Bounds from closed walks for the Hubbard model on a two-dimensional net with four-rings, hexagons and three sites per cell at n = 1

Spin-½ electrons move on an infinite two-dimensional lattice with sites A, B and C in each cell. Each cell's bonds, with the far end's cell offset in brackets, are of three types:
  α: A–C, C–A(1,0), with t = 1
  β: B–C, B–C(1,0), with t = 1
  γ: B–C(0,1), with t = 0.5
Coordination numbers are 2 for A, 3 for B, and 5 for C.

  H = −Σ_bonds t T_ij + Σ_sites U d_i,

with T_ij = Σ_σ (c†_iσ c_jσ + h.c.), n_i = n_i↑ + n_i↓ and d_i = n_i↑ n_i↓. Here U = 2. There is n = 1 electron per site, and e is the ground-state energy per site. What do closed walks prove about e and ⟨d⟩?

Bounds are rounded outwards (lower ones down, upper ones up). Gaps come from the printed bounds, as does the percentage after “at least”, which is rounded down.

The Langer–Mattis bound. The lattice is bipartite, with A and B on one side and C on the other, so averaging over particle–hole conjugation makes every ⟨n_iσ⟩ = ½. Then b_iσ = (2n_i,−σ − 1)c_iσ has {b, b†} = 1 and ⟨{c, b†}⟩ = 0, so c and b obey Pauli's principle as two orbitals would. Since d = (c†b + b†c)/4 + n_σ/2, H is quadratic in them apart from U/4 per site, and a level ε of the hopping matrix gives the block [[ε, 0.25], [0.25, 0]] for each spin. Filling the negative levels gives
  e ≥ 0.5 − avg √(ε² + 0.25),
where avg is the mean over that matrix's spectrum. The Fermi sea in a staggered magnetic field ±Δ has ⟨d_i⟩ = ¼ − m_i², m_i being its staggered shift of ⟨n_i↑⟩. With |U|m² ≥ 2Δm − Δ²/|U|,
  e ≤ 0.5 + Δ²/2 − avg √(ε² + Δ²).

At wave vector k the levels solve ε³ − (4.25 + 4 cos k₁ + cos k₂ + cos(k₁ − k₂))ε = 0. Let w count the walks of j steps to each site, weighted by the product of their t. Then Σw², averaged over the start, is M_2j = avg ε^2j.
  From A, by j:
    1: 1 on C(−1,0), C. Σw² = 2.
    2: 2 on B(−1,0), A; 1 on B(−2,0), A(−1,0), B, A(1,0); 0.5 on B(−1,−1), B(0,−1). Σw² = 12.5.
    3: 6.25 on C(−1,0), C; 2 on C(−2,0), C(1,0); 1 on C(−1,1), C(0,−1); 0.5 on C(−2,1), C(−1,−1), C(0,1), C(1,−1). Σw² = 89.125.
    4: 13 on B(−1,0); 12.5 on A; 8.5 on B(−2,0), B; 8.25 on A(−1,0), A(1,0); 4.625 on B(−1,−1), B(0,−1); 2 on 4 sites; 1.5 on 8 sites; 0.5 on 7 sites; 0.25 on B(−1,−2), B(1,−2). Σw² = 684.53125.
    5: 44.5625 on C(−1,0), C; 21.5 on C(−2,0), C(1,0); 12.5 on C(−1,1), C(0,−1); 8.25 on 4 sites; 4 on C(−3,0), C(2,0); 2 on 4 sites; 0.75 on 4 sites; 0.25 on 4 sites. Σw² ≈ 5531.4.
  From B, by j:
    1: 1 on C, C(1,0); 0.5 on C(0,1). Σw² = 2.25.
    2: 2.25 on B; 2 on A(1,0); 1 on B(−1,0), A, B(1,0), A(2,0); 0.5 on B(−1,1), B(0,−1), A(0,1), B(0,1), B(1,−1), A(1,1). Σw² = 14.5625.
    3: 6.5 on C, C(1,0); 3.125 on C(0,1); 2 on C(−1,0), C(2,0); 1.5 on C(−1,1), C(1,1); 1 on C(1,−1); 0.5 on C(0,−1), C(2,−1); 0.25 on C(−1,2), C(0,2). Σw² ≈ 108.39.
    4: 14.5625 on B; 13 on A(1,0); 9.25 on B(−1,0), B(1,0); 8.5 on A, A(2,0); 4.75 on 4 sites; 4.625 on A(0,1), A(1,1); 2 on 4 sites; 1.5 on 8 sites; 0.5 on 5 sites; 0.25 on 6 sites. Σw² ≈ 865.35.
  From C, by j:
    1: 1 on B(−1,0), A, B, A(1,0); 0.5 on B(0,−1). Σw² = 4.25.
    2: 4.25 on C; 2 on C(−1,0), C(1,0); 0.5 on C(−1,1), C(0,−1), C(0,1), C(1,−1). Σw² = 27.0625.
    3: 6.5 on B(−1,0), B; 6.25 on A, A(1,0); 3.125 on B(0,−1); 2 on B(−2,0), A(−1,0), B(1,0), A(2,0); 1.5 on B(−1,−1), B(1,−1); 1 on B(−1,1), A(0,1), A(1,−1); 0.5 on B(−2,1), A(−1,1), A(0,−1), B(0,1), A(1,1), A(2,−1); 0.25 on B(0,−2), B(1,−2). Σw² ≈ 197.52.
Carried on to j = 6, this gives M_2 = (2 + 2.25 + 4.25)/3 = 17/6, M_4 = (12.5 + 14.5625 + 27.0625)/3 = 433/24, M_6 = 12641/96, M_8 ≈ 1033.3, M_10 ≈ 8504.7 and M_12 ≈ 72467. Numbers marked ≈ are rounded from exact fractions, which the later steps use.

In x = ε², the square root has negative even derivatives and positive odd ones. So Gauss's quadrature overestimates its mean, and Radau's, with an extra node at x = 0, underestimates it.
  One Gauss node, at M_2: e ≥ 0.5 − √(17/6 + 0.25) ≥ −1.2560.
  One Radau node, at M_4/M_2 = 433/68 with weight M_2²/M_4 = 578/1299, and Δ = 0.7: 0.5 + 0.245 − (721/1299) × 0.7 − (578/1299)√(433/68 + 0.49) gives e ≤ −0.8087.
More nodes are zeros of the orthogonal polynomials P_(j+1) = εP_j − a_j P_(j−1), with a_j = 17/6, 721/204, 20556/12257, ≈3.5533, ≈2.1120, ≈3.0873. An equation with ≈ has rounded coefficients, and the nodes solve the exact one. Each sum is of weight × square root, and its bound is certified from unrounded values.
  Gauss, to M_6: 2884x² − 23201x + 13704 = 0 at 0.64188 and 7.40285; 0.67587 × 0.94439 + 0.32413 × 2.76638 ≈ 1.53495, so e ≥ −1.0350.
  Radau, to M_8, Δ = 0.61: 9136x² − 105960x + 250127 = 0 at 3.29891 and 8.29917; 0.45871 × 0.61000 + 0.33177 × 1.91599 + 0.20952 × 2.94470 ≈ 1.53245, so e ≤ −0.8464.
  Gauss, to M_10: x³ − 13.71x² + 44.369x − 10.036 ≈ 0 at 0.24431, 4.67068 and 8.79514; 0.55398 × 0.70307 + 0.29696 × 2.21826 + 0.14906 × 3.00751 ≈ 1.49652, so e ≥ −0.9966.
  Radau, to M_12, Δ = 0.58: x³ − 16.797x² + 80.176x − 94.561 ≈ 0 at 1.76103, 5.83683 and 9.19958; 0.41002 × 0.58000 + 0.23478 × 1.44825 + 0.25211 × 2.48460 + 0.10309 × 3.08804 ≈ 1.52257, so e ≤ −0.8543.
Walks of 16 steps give −0.9862 ≤ e ≤ −0.8564, and of 24 steps give −0.9818 ≤ e ≤ −0.8573, and of 32 steps give −0.9812 ≤ e ≤ −0.8574, in <0.1 s. By Radau's rule the lower formula is at most −0.9809.

Anderson's bound instead spreads one cell of H − μN over equivalent terms of an operator h on the sites B01 C01 B10 A11 C11 A21, numbered from 1, and takes its lowest level over all particle numbers. Sites are named by position, so B10 is site B of cell (1,0). The best weights, at μ = 0.94, round to
  h = −0.62 T_24 − T_45 − 0.38 T_56 − 0.75 T_12 − 1.25 T_15 − 0.5 T_35 + 1.82 d_4 + 0.18 d_6 + 1.76 d_1 + 0.24 d_3 + 0.32 d_2 + 1.68 d_5 − 0.88 n_4 − 0.06 n_6 − 0.85 n_1 − 0.09 n_3 − 0.13 n_2 − 0.81 n_5.
With 0, 1, 2, … electrons the lowest levels are about 0.00, −2.70, −5.01, −5.52, −5.91, −6.225, −6.251, −6.16, −5.79, −5.34, −4.77, −2.40, 0.36. The proved minimum gives e ≥ [−6.2512 + 0.94 × 3]/3 ≥ −1.1438.
Below, U varies, and the best bounds' gap is relative to |upper bound|.
U | Langer–Mattis | cluster | upper bound | gap
0.5 | −1.1851 | −1.4091 | −1.1478 | 3.2%
1 | −1.1078 | −1.3149 | −1.0440 | 6.1%
2 | −0.9812 | −1.1438 | −0.8574 | 14%
4 | −0.7892 | −0.8684 | −0.5885 | 34%
8 | −0.5489 | −0.5378 | −0.3359 | 60%
The cluster is better at U = 8. At large U the two formulas tend to −(17/3)/|U| and −(17/6)/|U|.

At U = 2, a Hartree–Fock state (local spins up to 0.34, a net spin of 0.17 per site) improves the upper bound to −0.8701, so at least 10% of the gap between the two 32-step bounds lies on the upper side. Thus −0.9812 ≤ e ≤ −0.8701. The lower bound comes from walks of 32 steps, by a separate certificate that is not shown. Since e is concave in U with slope ⟨d⟩, the chord to U = 8 gives ⟨d⟩ ≥ (−0.5378 + 0.8701)/6 ≥ 0.055, and that to U = 0 gives ⟨d⟩ ≤ (−0.8701 + 1.2876)/2 ≤ 0.209. The bound −1.2876 at U = 0 is from the same Gauss rule. Uncertified, the lower formula's slope is 0.114, and the best trial state has 0.171.